Certifying the spin gap of a C₁₁H₁₁ non-Kekulé triradical with one pentagon in the Hubbard model

The molecule is C₁₁H₁₁, with the SMILES [CH2]C(=C)C1=CC(=C([CH2])[CH2])C=C1. Its 11 carbons, numbered in that order, have one π orbital each, and the 11 bonds are 1–2–3, 4–5–6–7–8, 10–11, 2–4, 4–11, 6–10 and 7–9. The Hamiltonian is H = −t Σ hᵢⱼ + U Σ nᵢ↑nᵢ↓, where hᵢⱼ = Σσ (c†ᵢσ cⱼσ + h.c.) hops along a bond. Here t = 1 and U = 1, so energies are in units of t.

For 11 π electrons in this finite lattice model, E(S) is the lowest energy with total spin S. Which spin lies lowest, and by how much?

Bounds are rounded outwards (lower ones down, upper ones up). Gaps and percentages come from the rounded numbers.

The Hückel levels are −2.314, −1.802, −1.287, −0.590, −0.445, 0 (twice), 1.074, 1.247, 2 and 2.118, so 11 free electrons leave an open shell, with one in the two orbitals at 0. That level is spanned by |1⟩ − |3⟩ and |8⟩ − |9⟩, which share no atom. The odd ring on atoms 4, 5, 6, 10 and 11 puts the graph outside Lieb's theorem. The table has the first four of the six possible spins.

S | multiplets | free electrons | E(S) ≤ (Lanczos vector)
1/2 | 104,544 | −12.88 | −10.304
3/2 | 81,675 | −12.43 | −10.211
5/2 | 24,200 | −10.77 | −8.834
7/2 | 2,904 | −8.23 | −6.798

The trial states suggest Δ = E(3/2) − E(1/2) ≈ 0.093, but a positive lower bound on Δ needs a lower bound on E(3/2) above −10.304. We minimize ⟨H⟩ over moments for which ⟨A†B⟩ is a positive semidefinite matrix, and verify the dual solution in interval arithmetic. The sector enters as ⟨A†Z⟩ = 0 for Z = Σnᵢ − 11 and the total Sᶻ − S and S⁺, which annihilate a multiplet's top state. Moments are averaged over the eight permutations of the atoms that preserve H. Rung 0 draws A and B from 1, cᵢσ, nᵢ, nᵢ↑nᵢ↓, cᵢ↑cᵢ↓ and the spins Sᵢ, and each later rung adds a family, all together with adjoints, spin-rotated images and i ↔ j.

rung | added | moments | seconds | E(1/2) ≥ | E(3/2) ≥ | Δ ≥ | Δ ≤
0 | – | 273 and 273 | 0.6 | −12.386 | −12.366 | −2.062 | 2.175
1 | nᵢ↓cᵢ↑ on the 11 atoms | 389 and 389 | 0.9 | −10.732 | −10.358 | −0.054 | 0.521
2 | Sᶻᵢcⱼ↑ + S⁻ᵢcⱼ↓ on the 11 bonds | 814 and 814 | 3.2 | −10.507 | −10.283 | 0.021 | 0.296
3 | Sᶻᵢcₖ↑ + S⁻ᵢcₖ↓ on the 15 pairs i, k two bonds apart | 1810 and 1810 | 18 | −10.401 | −10.248 | 0.056 | 0.190
4 | nᵢcⱼ↑ on the 11 bonds | 2704 and 2704 | 60 | −10.388 | −10.240 | 0.064 | 0.177
5 | c†ⱼ↓cᵢ↑cᵢ↓ on the 11 bonds | 3791 and 3791 | 116 | −10.371 | −10.228 | 0.076 | 0.160

Rung 2 is the first to prove Δ > 0, and the last bracket is 90% as wide as the expected gap. For the other spins, rung 1 without the condition on S⁺ gives E(S) ≥ −9.020 for all S ≥ 5/2. So the ground state is a doublet, and these bounds put every other spin at least 0.076 higher. The differences of each rung's two lower bounds, 0.374, 0.224, 0.153, 0.148 and 0.143 from rung 1 on, are only estimates. At rung 3, a rotation-invariant mixture with only ⟨S²⟩ ≥ 15/4 has 858 moments and gives E(3/2) ≥ −10.405, a loss of 0.157. Keeping Sᶻ = 3/2 but dropping the condition on S⁺ gives −10.248, with no loss at these digits.

Some uncertified moments at rung 5, beside the symmetry-averaged trial states', are:

moment | S = 1/2, optimum | S = 1/2, trial | S = 3/2, optimum | S = 3/2, trial
⟨Sᶻ₁⟩ | 0.128 | 0.136 | 0.308 | 0.310
⟨Sᶻ₂⟩ | −0.015 | −0.018 | −0.032 | −0.034
⟨Sᶻ₄⟩ | 0.008 | 0.001 | 0.127 | 0.132
⟨Sᶻ₅⟩ | −0.003 | −0.006 | −0.024 | −0.034
⟨Sᶻ₁₀⟩ | 0.002 | −0.002 | 0.050 | 0.048
⟨h₁₂⟩ | 1.246 | 1.267 | 1.213 | 1.215
⟨h₂₄⟩ | 0.812 | 0.763 | 0.865 | 0.860
⟨h₄₅⟩ | 1.207 | 1.218 | 1.212 | 1.224
⟨h₄,₁₁⟩ | 1.078 | 1.135 | 0.829 | 0.813
⟨h₁₀,₁₁⟩ | 1.407 | 1.375 | 1.567 | 1.591
electrons per orbital at −0.590 | 1.949 | 1.981 | 1.944 | 1.975
electrons per orbital at −0.445 | 1.781 | 1.948 | 1.023 | 1.000
electrons per orbital at 0.000 | 0.625 | 0.527 | 0.998 | 1.000
electrons per orbital at 1.074 | 0.022 | 0.024 | 0.032 | 0.025
electrons per orbital at 1.247 | 0.020 | 0.020 | 0.024 | 0.022

For other values of U the first rungs give these lower bounds on Δ.

U | E(1/2) ≤ | E(3/2) ≤ | difference | rung 1 | rung 2 | rung 3
2 | −8.323 | −8.365 | −0.042 | −0.465 | −0.236 | −0.153
4 | −5.734 | −5.757 | −0.023 | −0.858 | −0.386 | −0.240
8 | −3.291 | −3.297 | −0.006 | −0.876 | −0.358 | −0.193
16 | −1.715 | −1.717 | −0.002 | −0.568 | −0.210 | −0.092